A pentagon in the magnetic field B = 1.5

The vertices are (0, 0), (4, 0), (4, 4), (1, 3) and (0, 2). Bound the lowest eigenvalue λ₁ of the continuum (−i∇ − A)², with curl A = B and hard walls.

Bounds, including that on |A|, are rounded outwards (lower ones down, upper ones up). Percentages come from the printed bounds.

The flux is 1.5×13/2π = 3.10 quanta. Take A = B(0.1x − 0.6y + 0.7, 0.4x − 0.1y − 0.9).

corner | A/B | squared
(0, 0) | (0.7, −0.9) | 1.3
(4, 0) | (1.1, 0.7) | 1.7
(4, 4) | (−1.3, 0.3) | 1.78
(1, 3) | (−1, −0.8) | 1.64
(0, 2) | (−0.5, −1.1) | 1.46

So |A| ≤ 1.34B, and by the triangle inequality no √λₙ moves faster than 1.34 per unit of B. If the bound so carried for level n exceeds Ritz value n − 1, Lehmann–Goerisch restores tight lower bounds below n. Each step thus spends at least one level. At B = 0, where Lehmann–Goerisch starts the chain from Liu's bound on a higher level, 1.5681 ≤ λ₁ ≤ 1.5682. Each row carries one bound to the next field, checks it against the Ritz value below it, and encloses λ₁ there.

at the old B | new B | carried bound | Ritz | λ₁
λ₂₁ ≥ 25.50 | 0.1 | (√25.50 − 0.134)² ≥ 24.16 | λ₂₀ ≤ 23.75 | 1.570 to 1.571
λ₂₀ ≥ 23.52 | 0.11 | (√23.52 − 0.0134)² ≥ 23.39 | λ₁₉ ≤ 23.00 | 1.570 to 1.571
λ₁₉ ≥ 22.79 | 0.13 | (√22.79 − 0.0268)² ≥ 22.53 | λ₁₈ ≤ 22.01 | 1.571 to 1.572
λ₁₈ ≥ 21.80 | 0.18 | (√21.80 − 0.067)² ≥ 21.17 | λ₁₇ ≤ 21.05 | 1.574 to 1.575
λ₁₇ ≥ 20.87 | 0.23 | (√20.87 − 0.067)² ≥ 20.26 | λ₁₆ ≤ 20.03 | 1.578 to 1.579
λ₁₆ ≥ 19.85 | 0.37 | (√19.85 − 0.1876)² ≥ 18.21 | λ₁₅ ≤ 18.08 | 1.595 to 1.596
λ₁₅ ≥ 17.94 | 0.41 | (√17.94 − 0.0536)² ≥ 17.48 | λ₁₄ ≤ 17.37 | 1.601 to 1.602
λ₁₄ ≥ 17.20 | 0.45 | (√17.20 − 0.0536)² ≥ 16.75 | λ₁₃ ≤ 16.65 | 1.608 to 1.609
λ₁₃ ≥ 16.50 | 0.55 | (√16.50 − 0.134)² ≥ 15.42 | λ₁₂ ≤ 15.32 | 1.628 to 1.629
λ₁₂ ≥ 15.23 | 0.63 | (√15.23 − 0.1072)² ≥ 14.40 | λ₁₁ ≤ 14.32 | 1.647 to 1.648
λ₁₁ ≥ 14.27 | 0.8 | (√14.27 − 0.2278)² ≥ 12.60 | λ₁₀ ≤ 12.51 | 1.695 to 1.696
λ₁₀ ≥ 12.46 | 0.83 | (√12.46 − 0.0402)² ≥ 12.17 | λ₉ ≤ 12.08 | 1.704 to 1.705
λ₉ ≥ 12.00 | 0.96 | (√12.00 − 0.1742)² ≥ 10.82 | λ₈ ≤ 10.74 | 1.750 to 1.751
λ₈ ≥ 10.70 | 1.1 | (√10.70 − 0.1876)² ≥ 9.507 | λ₇ ≤ 9.459 | 1.805 to 1.806
λ₇ ≥ 9.439 | 1.23 | (√9.439 − 0.1742)² ≥ 8.398 | λ₆ ≤ 8.353 | 1.863 to 1.864
λ₆ ≥ 8.323 | 1.41 | (√8.323 − 0.2412)² ≥ 6.989 | λ₅ ≤ 6.955 | 1.952 to 1.953
λ₅ ≥ 6.937 | 1.5 | (√6.937 − 0.1206)² ≥ 6.316 | λ₄ ≤ 6.035 | 2.00121 to 2.00125

After 17 steps with 561 quintic functions (3.9 s), 2.00121 ≤ λ₁ ≤ 2.00125, a width of 0.0092% of the magnetic shift, which is about 2.00125 − 1.5681 = 0.43315. Also 3.063 ≤ λ₂ ≤ 3.064 and 4.602 ≤ λ₃ ≤ 4.603. The Landau bound λ₁ ≥ B reaches 75% of λ₁, and the diamagnetic bound, which is the field-free 1.5681, reaches 78%. Uncertified, the field-free state has the position covariance C ≈ [0.490, 0.061; 0.061, 0.373], so its shift B² det C/tr C ≈ 0.467 in the best linear gauge is 1.08 times the true one.